An electron in a tetragonal nanocrystal with 24 facets

In nm, the crystal is cut out by x + y + z ≤ 7, 2x + z ≤ 9 and x + y + 2z ≤ 12, with their images under all sign changes and the exchange of x and y. Bound the lowest eigenvalue λ of the continuum −∇² with hard walls, and the confinement energy 38.1λ/m meV for an effective mass of m = 0.04 electron masses.

Bounds are rounded outwards (lower ones down, upper ones up). Gaps, percentages and energies in meV come from the printed bounds.

facet | copies | corners | area | distance from (0, 0, 0) | copies×area/distance
x + y + z = 7 | 8 | (9/2, 5/2, 0), (5/2, 9/2, 0), (0, 2, 5), (2, 0, 5) | 10√3 | 7√3/3 | 240/7
2x + z = 9 | 8 | (9/2, −5/2, 0), (9/2, 5/2, 0), (2, 0, 5) | 25√5/4 | 9√5/5 | 250/9
x + y + 2z = 12 | 8 | (0, 0, 6), (2, 0, 5), (0, 2, 5) | √6 | 2√6 | 4

The volume is 560/3 + 150 + 32 = 1106/3, and a ball of that volume has a lower level (Faber–Krahn), so λ ≥ 0.4988. A trial state that is constant on scaled copies of the surface gives λ ≤ π²Σ(area/distance)/(3×volume) ≈ π²×66.063/(3×368.67), at most 0.5896.

The section at height z or −z has the area S = 73 − 18z + z² for 0 ≤ z ≤ 5 and 288 − 96z + 8z² for 5 ≤ z ≤ 6. By Faber–Krahn in the plane it costs at least V = (2.4048255…)²π/S, so the lowest level of −f″ + Vf is a lower bound. With each slab's least V, integrate −f″ + Vf = 0.459f downwards from f(6) = 0:

down to z | largest S | V ≥ | −f′/f
5.6 | 1.280 | 14.1 | 4.10
5.2 | 5.120 | 3.54 | 2.14
4.8 | 9.640 | 1.88 | 1.49
4.4 | 13.16 | 1.38 | 1.17
4 | 17.00 | 1.06 | 0.966
3.6 | 21.16 | 0.858 | 0.814
3.2 | 25.64 | 0.708 | 0.691
2.8 | 30.44 | 0.596 | 0.585
2.4 | 35.56 | 0.510 | 0.491
2 | 41.00 | 0.443 | 0.405
1.6 | 46.76 | 0.388 | 0.324
1.2 | 52.84 | 0.343 | 0.245
0.8 | 59.24 | 0.306 | 0.167
0.4 | 65.96 | 0.275 | 0.087
0 | 73.00 | 0.248 | 0.0012

With no node and f still growing at the middle, λ ≥ 0.459. Among states even under x → −x, y → −y and z → −z, Liu's Crouzeix–Raviart bound (8644 faces) puts the first two levels above 0.502 and 1.32. Given the second, Lehmann–Goerisch turns each Ritz upper bound into a lower one, here with polynomials on 52 tetrahedra:

degree | functions | lower | upper | gap/upper | time
2 | 85 | 0.5229 | 0.5329 | 1.9% | 20 ms
3 | 268 | 0.52658 | 0.52728 | 0.13% | 30 ms
4 | 614 | 0.52683 | 0.52700 | 0.032% | 70 ms
6 | 2003 | 0.526902 | 0.526929 | 0.0051% | 0.4 s

With 0.526902 ≤ λ ≤ 0.526929, the energy is 501.874 to 501.900 meV, of which Faber–Krahn proves 95% and the slices 87%. The lowest level that is odd under x → −x lies in [1.10060, 1.10113], by the same method, so it is 546.42 to 546.96 meV higher. The lowest level that is odd under z → −z lies in [1.00760, 1.00808], by the same method, so it is 457.83 to 458.33 meV higher.